Three spins coupled to one boson mode

X and Z are Pauli matrices, a string is a product of them, and a annihilates a boson. Enclose the lowest eigenvalue E₀ of
  (a) H = Z₁Z₂ − 4X₁ − 4X₂ − 3X₃ + a†a + (a + a†)(2Z₂ + Z₃)
  (b) H = −Z₁Z₂ − 2X₁ − X₂ − 4X₃ + 2a†a + (a + a†)(Z₂ + Z₃)
  (c) H = −2Z₁Z₂ − 4X₁ − X₂ − X₃ + a†a + (a + a†)(Z₂ + 2Z₃)
  (d) H = −2Z₁Z₂ − 4X₁ − 2X₂ − X₃ + 4a†a + (a + a†)(2Z₂ + 2Z₃)

Bounds are rounded outwards (lower ones down, upper ones up). Percentages come from the rounded numbers as printed.

(a) A mode of frequency ω that couples to a spin operator Q has ωa†a + (a + a†)Q = ω(a + Q/ω)†(a + Q/ω) − Q²/ω. The first term is nonnegative, and is dropped. Here Q²/ω is
  (2Z₂ + Z₃)²/1 = 5 + 4Z₂Z₃, for a
so H ≥ −5 + K, with K = Z₁Z₂ − 4X₁ − 4X₂ − 3X₃ − 4Z₂Z₃. On any set of mutually anticommuting strings P, Σ⟨P⟩² ≤ 1, because the operator Σ⟨P⟩P has the mean Σ⟨P⟩² and squares to that same number. These inequalities can be added with weights. The weighted sets
  6 × {Z₁Z₂, X₁}
  7 × {X₂, Z₂Z₃}
  5 × {X₃, Z₂Z₃}
add up to 6⟨Z₁Z₂⟩² + 6⟨X₁⟩² + 7⟨X₂⟩² + 5⟨X₃⟩² + 12⟨Z₂Z₃⟩² ≤ 18. By Cauchy–Schwarz, with each squared coupling divided by its coefficient in that sum,
  ⟨K⟩² ≤ 18·(1/6 + 16/6 + 16/7 + 9/5 + 16/12) = 5199/35,
so E₀ ≥ −17.1879.

For an upper bound, give the spins (⟨Z⟩, ⟨X⟩) = (0.28, 0.96), (−0.96, 0.28), (−0.8, 0.6), so that ⟨Q⟩ is −2.72 for a. A coherent state with a = −⟨Q⟩/ω adds −⟨Q⟩²/ω, and ⟨H⟩ = 0.28·(−0.96) − 4·0.96 − 4·0.28 − 3·0.6 − 7.3984 = −14.4272.

Hence −17.1879 ≤ E₀ ≤ −14.4272, a gap of 19% of the trial energy's depth below the mean over all spin states with no bosons (at 0). Numerically (uncertified) E₀ ≈ −14.5598, so the lower bound has 95% of the slack.

(b) Here Q²/ω is
  (Z₂ + Z₃)²/2 = 1 + Z₂Z₃, for a
so H ≥ −1 + K, with K = −Z₁Z₂ − 2X₁ − X₂ − 4X₃ − Z₂Z₃. The weighted sets
  2 × {Z₁Z₂, X₁}
  1 × {Z₁Z₂, X₂}
  4 × {X₃, Z₂Z₃}
add up to 3⟨Z₁Z₂⟩² + 2⟨X₁⟩² + ⟨X₂⟩² + 4⟨X₃⟩² + 4⟨Z₂Z₃⟩² ≤ 7. By Cauchy–Schwarz,
  ⟨K⟩² ≤ 7·(1/3 + 4/2 + 1 + 16/4 + 1/4) = 637/12,
so E₀ ≥ −1 − 7√39/6 ≥ −8.2859.

For an upper bound, give the spins (⟨Z⟩, ⟨X⟩) = (0.28, 0.96), (0.8, 0.6), (0.28, 0.96), so that ⟨Q⟩ is 1.08 for a. Then ⟨H⟩ = −0.28·0.8 − 2·0.96 − 0.6 − 4·0.96 − 0.5·1.1664 = −7.1672.

Hence −8.2859 ≤ E₀ ≤ −7.1672, a gap of 16% of the trial energy's depth below the mean over all spin states with no bosons (at 0). Numerically E₀ ≈ −7.6153, so the lower bound has 60% of the slack.

(c) Here Q²/ω is
  (Z₂ + 2Z₃)²/1 = 5 + 4Z₂Z₃, for a
so H ≥ −5 + K, with K = −2Z₁Z₂ − 4X₁ − X₂ − X₃ − 4Z₂Z₃. The weighted sets
  2 × {Z₁Z₂, X₁}
  1 × {X₂, Z₂Z₃}
  1 × {X₃, Z₂Z₃}
add up to 2⟨Z₁Z₂⟩² + 2⟨X₁⟩² + ⟨X₂⟩² + ⟨X₃⟩² + 2⟨Z₂Z₃⟩² ≤ 4. By Cauchy–Schwarz,
  ⟨K⟩² ≤ 4·(4/2 + 16/2 + 1 + 1 + 16/2) = 80,
so E₀ ≥ −5 − 4√5 ≥ −13.9443.

For an upper bound, give the spins (⟨Z⟩, ⟨X⟩) = (−0.28, 0.96), (−0.96, 0.28), (−1, 0), so that ⟨Q⟩ is −2.96 for a. Then ⟨H⟩ = −2·(−0.28)·(−0.96) − 4·0.96 − 0.28 − 8.7616 = −13.4192.

Hence −13.9443 ≤ E₀ ≤ −13.4192, a gap of 3.9% of the trial energy's depth below the mean over all spin states with no bosons (at 0). Numerically E₀ ≈ −13.5930, so the lower bound has 67% of the slack.

(d) Here Q²/ω is
  (2Z₂ + 2Z₃)²/4 = 2 + 2Z₂Z₃, for a
so H ≥ −2 + K, with K = −2Z₁Z₂ − 4X₁ − 2X₂ − X₃ − 2Z₂Z₃. The weighted sets
  4 × {Z₁Z₂, X₁}
  2 × {X₂, Z₂Z₃}
  1 × {X₃, Z₂Z₃}
add up to 4⟨Z₁Z₂⟩² + 4⟨X₁⟩² + 2⟨X₂⟩² + ⟨X₃⟩² + 3⟨Z₂Z₃⟩² ≤ 7. By Cauchy–Schwarz,
  ⟨K⟩² ≤ 7·(4/4 + 16/4 + 4/2 + 1 + 4/3) = 196/3,
so E₀ ≥ −2 − 14√3/3 ≥ −10.0830.

For an upper bound, give the spins (⟨Z⟩, ⟨X⟩) = (0.28, 0.96), (0.96, 0.28), (0.96, 0.28), so that ⟨Q⟩ is 3.84 for a. Then ⟨H⟩ = −2·0.28·0.96 − 4·0.96 − 2·0.28 − 0.28 − 0.25·14.7456 = −8.904.

Hence −10.0830 ≤ E₀ ≤ −8.904, a gap of 13% of the trial energy's depth below the mean over all spin states with no bosons (at 0). Numerically E₀ ≈ −9.3426, so the lower bound has 63% of the slack.